Gap of a valence-bond solid of spin 5/2

An infinite chain repeats the sites A, B, of spins 5/2, 5/2. H = Σhᵢ has 3P(4) + 2P(5) on AB and 2P(3) + 2P(4) + P(5) on BA, where P(J) projects two neighbours on total spin J. Bound the bulk gap Δ.

All bounds are rounded outwards (lower ones down, upper ones up). The percentage width comes from the printed bounds, as does the percentage after “at least”, which is rounded down.

The ground state Ω has n = 2, 3 spin-½ singlets on AB, BA, which caps J at 3, 2, and is unique by the AKLT argument. With x = Sᵢ·Sᵢ₊₁:
AB: J = 0, 1, 2, 3, 4, 5 has x = −35/4, −31/4, −23/4, −11/4, 5/4, 25/4, so h = −(4x + 35)(4x + 31)(4x + 23)(4x + 11)(20x − 133)/23224320
BA: J = 0, 1, 2, 3, 4, 5 has x = −35/4, −31/4, −23/4, −11/4, 5/4, 25/4

Upper bounds. The single mode ΣuᵢSᵢᶻΩ is orthogonal to Ω. Sᵢᶻ raises a bond's total spin J by at most 1, so the bond costs K|uᵢ − uᵢ₊₁|², with K the product of the top J's probability, the mean squared matrix element and the first penalty. Correlations are ⟨SᵢᶻSⱼᶻ⟩ = (Sᵢ+1)(Sⱼ+1)/3 times −n/(n+2) for each bond between.
bond | J: probability | squared element | K | −n/(n+2)
AB | 0: 1/8, 1: 63/200, 2: 7/20, 3: 21/100 | 3 → 4: 20/21 | 3/5 | −1/2
BA | 0: 2/9, 1: 7/15, 2: 14/45 | 2 → 3: 27/20 | 21/25 | −3/5
For uᵢ = (−1)ⁱ a cell has energy 144/25 and squared norm 77/3, so Δ ≤ 432/1925. Optimizing a plane wave that alters Ω's matrix-product tensors on 1, 2, 3 sites (17, 98, 486 parameters, 2 s) gives Δ ≤ 0.224415, 0.157, 0.147 at a phase per cell of 0. On 2 sites, waves with Sᶻ = 0, 1, 2 give 0.157, 0.157, 0.395.

On three sites the penalized spins of the two bonds overlap by 6j symbols. The lowest sectors of h₁ + h₂ with several states in which both bonds can be penalized:
sites | total spin | bond spins | overlaps | least nonzero level
ABA | 3/2 | 4 × 3,4 | [[√21/14,1/14]] | (E − 2)(49E² − 245E + 261) = 0, E = (35 − √181)/14
ABA | 5/2 | 4,5 × 3,4,5 | [[19√7/84,1/4,√11/84], [5√77/252,√11/84,1/252]] | 0.7617
ABA | 7/2 | 4,5 × 3,4,5 | [[√77/14,1/2,1/7], [√77/21,1/7,1/42]] | 0.1897
ABA | 9/2 | 4,5 × 3,4,5 | [[√35/28,19/28,√91/28], [√65/12,√91/28,1/12]] | 7056E⁴ − 70560E³ + 235229E² − 303700E + 130548 = 0, E = 0.9330
ABA | 11/2 | 4,5 × 3,4,5 | [[−√13/6,1/2,√14/6], [√182/18,√14/6,2/9]] | 162E³ − 1620E² + 4903E − 4076 = 0, E = 1.358
ABA | 13/2 | 4,5 × 4,5 | [[−1/2,√3/2], [√3/2,1/2]] | 7/2
BAB has the same least levels as ABA.
Over all sectors, listed or not, the nonzero levels are at least 0.1897 on ABA and BAB. As H² ≥ Σ(hᵢ + hᵢ₊₁)² − Σhᵢ², and h² is at most its largest weight times h, H² ≥ γH holds with γ, set by AB, equal to 0.1897 + 0.1897 − 3, which is not positive.

Lower bounds. Let εₘ be the least nonzero level of m consecutive terms with open ends. Terms more than 1 apart commute, so their products are ≥ 0, and ‖h‖ ≤ 3. Squaring the block and adding its translates, as Knabe did, then gives Δ ≥ (mεₘ − 3)/(m − 1), which no length below makes positive. More flexibly, a semidefinite program makes Σᵢⱼhᵢhⱼ/(m − |i − j|) − γΣhᵢ/m + Y⊗1 − 1⊗Y ≥ 0 on the block, where Y acts on the excited states of m − 1 terms, within each total spin. Over all translates Y cancels and only distant products are missing, so H² ≥ γH and Δ ≥ γ.
m | largest matrix | εₘ ≥ | its total spin and sites | unknowns in Y | γ | seconds
2 | 6 | 0.1897 | 7/2, ABA | 5 | fails (≈ −1.9) | 0.06
3 | 24 | 0.1684 | 2, ABAB | 114 | fails (≈ −0.19) | 0.3
4 | 120 | 0.1719 | 7/2, ABABA | 2704 | 0.105 | 10

What mattered at m = 4. Each version of that inequality is limited by a worst block state (uncertified), whose products at distance 0, 1, … add up to about the best γ, in units of its energy. With Y = 0 it has 16, 34, 34, 16% of its energy on successive terms (averaged over degenerate states), whereas Y forces equal shares, on average over where the block starts.
version | % of its energy in the leading parts of h | products by distance | γ
Y = 0 | BA(3): 45, AB(4): 36, BA(4): 11, AB(5): 7, the rest: 1 | 2.353, −3.140, 0.398, 0.013 | none
no products beyond distance 1 | BA(3): 40, AB(4): 34, BA(4): 15, AB(5): 10, the rest: 1 | 2.331, −3.032 | none
full | BA(3): 48, AB(4): 36, BA(4): 10, AB(5): 6, the rest: <1 | 2.351, −2.677, 0.415, 0.016 | 0.105

So 0.105 ≤ Δ ≤ 0.147, a width of 29% of the upper bound. The bound from the best explicit u above is too high by at least 52%.